Moment hierarchy for the spin-1 Heisenberg model on the maple-leaf lattice with the short diagonals of its hexagons, J = (1, 1, −0.6, 0.5)

Spins 1 sit on the infinite maple-leaf lattice with the short diagonals of its hexagons. Its 2D cell has six sites (A1 to A6), and A2(0,1) is A2 shifted by (0,1) cells. Each cell's 21 bonds form four symmetry classes:
class 1, J₁ = 1: A1–A2(0,1), A1–A5(−1,0), A2–A5(−1,−1), A3–A4(0,1), A3–A6(1,1), A4–A6(1,0) (making triangles)
class 2, J₂ = 1: A1–A4(−1,0), A2–A3(0,−1), A5–A6(1,1) (making dimers)
class 3, J₃ = −0.6: A1–A3, A1–A6, A2–A4, A2–A6, A3–A5, A4–A5 (making hexagons)
class 4, J₄ = 0.5: A1–A2, A1–A5, A2–A5, A3–A4, A3–A6, A4–A6 (short diagonals, making triangles)
H = Σ J Sᵢ·Sⱼ counts each bond once, with ħ = 1. Bound the ground-state energy per site, e.

Bounds and proved ranges are rounded outwards (lower ends down, upper ends up), and a tiny safety margin can shift even round values. Gaps and percentages come from the printed numbers.

Let c₁, c₂, c₃, c₄ be the means of ⟨S·S⟩ over each class. Then e = c₁ + 0.5 c₂ − 0.6 c₃ + 0.5 c₄. Adding angular momenta shows −c₃ ≥ −1 on a bond and 2c₁ + c₂ + c₄ ≥ −5 on a four-arm star (A1, A2, A2(0,1), A4(−1,0), A5(−1,0)). Multiplying by 0.6 and 0.5 and summing gives e ≥ −3.1000.

Any state bounds e from above. These repeat a unit along the given cell vectors, perhaps with commuting or disjoint gates on top, so that interval arithmetic can evaluate them on the infinite lattice.
optimized unit | repeated by | e ≤
six unentangled spins | (1,0) (0,1) | −1.55 + 10⁻⁶
six spins with 21 commuting gates exp(−iθSᶻSᶻ), one a bond, in local axes | (1,0) (0,1) | −1.7677
two 9-site clusters | (1,2) (1,−1) | −1.7108
two 9-site clusters joined by five 3-site gates | (1,3) (1,0) | −1.7864

The matrix ⟨P†Q⟩ over any list of operators is positive semidefinite in every state. A ground state averaged over symmetries keeps its energy, so entries can be equated under translations and 6 point operations, and many vanish or coincide by spin symmetries and time reversal. Optimizing over the remaining entries, or moments, is a semidefinite program, whose dual certificate is verified in interval arithmetic. The list is centred on A1, with 1 included, and reach is the sum of an operator's sites' distances from the centre, in bonds. For example, with A1, A2(0,1), A4(−1,0) as sites 0 to 2, the matrix's real part, summed over components, includes
P \ Q | S₀ | S₁ | S₂ | iS₀×S₁ | iS₀×S₂
S₀ | 2 | c₁ | c₂ | −c₁ | −c₂
S₁ | c₁ | 2 | ⟨S₁·S₂⟩ | c₁ | 0
S₂ | c₂ | ⟨S₁·S₂⟩ | 2 | 0 | c₂
iS₀×S₁ | −c₁ | c₁ | 0 | 4 − c₁ − ⟨(S₀·S₁)²⟩ | 2⟨S₁·S₂⟩ − Re⟨(S₀·S₁)(S₀·S₂)⟩
iS₀×S₂ | −c₂ | 0 | c₂ | 2⟨S₁·S₂⟩ − Re⟨(S₀·S₁)(S₀·S₂)⟩ | 4 − c₂ − ⟨(S₀·S₂)²⟩

rung | operators added (how many) | moments | e ≥ | relative gap to −1.7864 | uncertified c₁, c₂, c₃, c₄ | seconds
1 | Sᵢ to reach 1 (8) | 13 | −3.1001 | 74% | −1.00, −2.00, 1.00, −1.00 | <0.1
2 | Sᵢ to reach 5 (132) | 283 | −3.1001 | 74% | −1.00, −2.00, 1.00, −1.00 | 0.4
3 | Sᵢ·Sⱼ on bonds to reach 2 (15) | 355 | −3.1001 | 74% | −1.00, −2.00, 1.00, −1.00 | 0.5
4 | Sᵢ×Sⱼ on bonds to reach 2 (15) | 428 | −1.9780 | 11% | −0.72, −1.36, 0.52, −0.53 | 0.9
5 | rank-2 SᵢSⱼ on bonds to reach 2 (15) | 428 | −1.9780 | 11% | −0.72, −1.36, 0.52, −0.53 | 0.9
6 | products of spins two steps apart to reach 2 (87) | 1317 | −1.9336 | 8.2% | −0.71, −1.34, 0.50, −0.51 | 3
7 | Sᵢ to reach 7 (249); Sᵢ·Sⱼ on bonds to reach 4 (60); Sᵢ×Sⱼ on bonds to reach 4 (60); rank-2 SᵢSⱼ on bonds to reach 4 (60) | 3729 | −1.9289 | 8.0% | −0.71, −1.33, 0.50, −0.50 | 33
Rank 2 is the symmetric traceless part of the tensor product, and pairs two steps apart get all three products.

Starting from rung 6's −1.9336, each group of operators is either dropped or extended by one shell, and the extensions' gains were used to choose rung 7:
operators | e ≥ if dropped | next reach (how many) | moments | e ≥ if extended
Sᵢ | −2.5060 | 6 (186) | 1437 | −1.9309
Sᵢ·Sⱼ on bonds | −2.1751 | 3 (41) | 1685 | −1.9336
Sᵢ×Sⱼ on bonds | −2.2734 | 3 (41) | 2044 | −1.9321
rank-2 SᵢSⱼ on bonds | −1.9336 | 3 (41) | 2394 | −1.9336
products of spins two steps apart | −1.9780 | 3 (201) | 3024 | −1.9333
Dropping Sᵢ costs most, 0.5724 or 389% of that rung's gap. Of the extensions that were run, that of Sᵢ gains most, 0.0027 or 1.8% of that rung's gap.

Rung 7 raises the −3.1000 worked out above to −1.9289, with a separate certificate that isn't printed. So −1.9289 ≤ e ≤ −1.7864, which is 0.2364 to 0.3789 below the unentangled state's −1.55. Minimizing and maximizing a mean under rung 6 and e ≤ −1.7864 bounds it too.
symmetry-averaged mean | rung 7, uncertified | best trial state | proved range
c₁ | −0.710 | −0.640 | −0.885 to −0.449
c₂ | −1.335 | −1.322 | −1.717 to −0.783
c₃ | 0.500 | 0.471 | not run
c₄ | −0.503 | −0.406 | −0.778 to 0.037
S·S on A1–A4(0,1) (2 steps) | −0.793 | not run | −1.328 to 0.135
S·S on A1–A6(0,1) (2 steps) | 0.418 | not run | −0.103 to 0.635
S·S on A1–A1(1,1) (3 steps) | 0.701 | not run | ≥ −0.550
S·S on A1–A4(−1,1) (3 steps) | −0.736 | not run | not run
S·S on A1–A4(−2,−1) (4 steps) | −0.686 | not run | not run

At other values of the spin S, rung 6 and a state with commuting gates, its repeating unit and angles chosen afresh for each row, give these bounds, beside the rung's uncertified means, all divided by S²:
S | e/S² ≥ | e/S² ≤ | relative gap | c₁ | c₂ | c₃ | c₄ | S·S on A1–A4(0,1)
1/2 | −2.3795 | −2.0116 | 18% | −0.93 | −1.82 | 0.49 | −0.50 | −0.54
3/2 | −1.7974 | −1.6928 | 6.2% | −0.63 | −1.21 | 0.50 | −0.51 | −0.88
2 | −1.7323 | −1.6563 | 4.6% | −0.60 | −1.16 | 0.50 | −0.51 | −0.91
5/2 | −1.6942 | −1.6346 | 3.6% | −0.58 | −1.12 | 0.50 | −0.51 | −0.93
3 | −1.6692 | −1.6203 | 3.0% | −0.56 | −1.10 | 0.50 | −0.51 | −0.94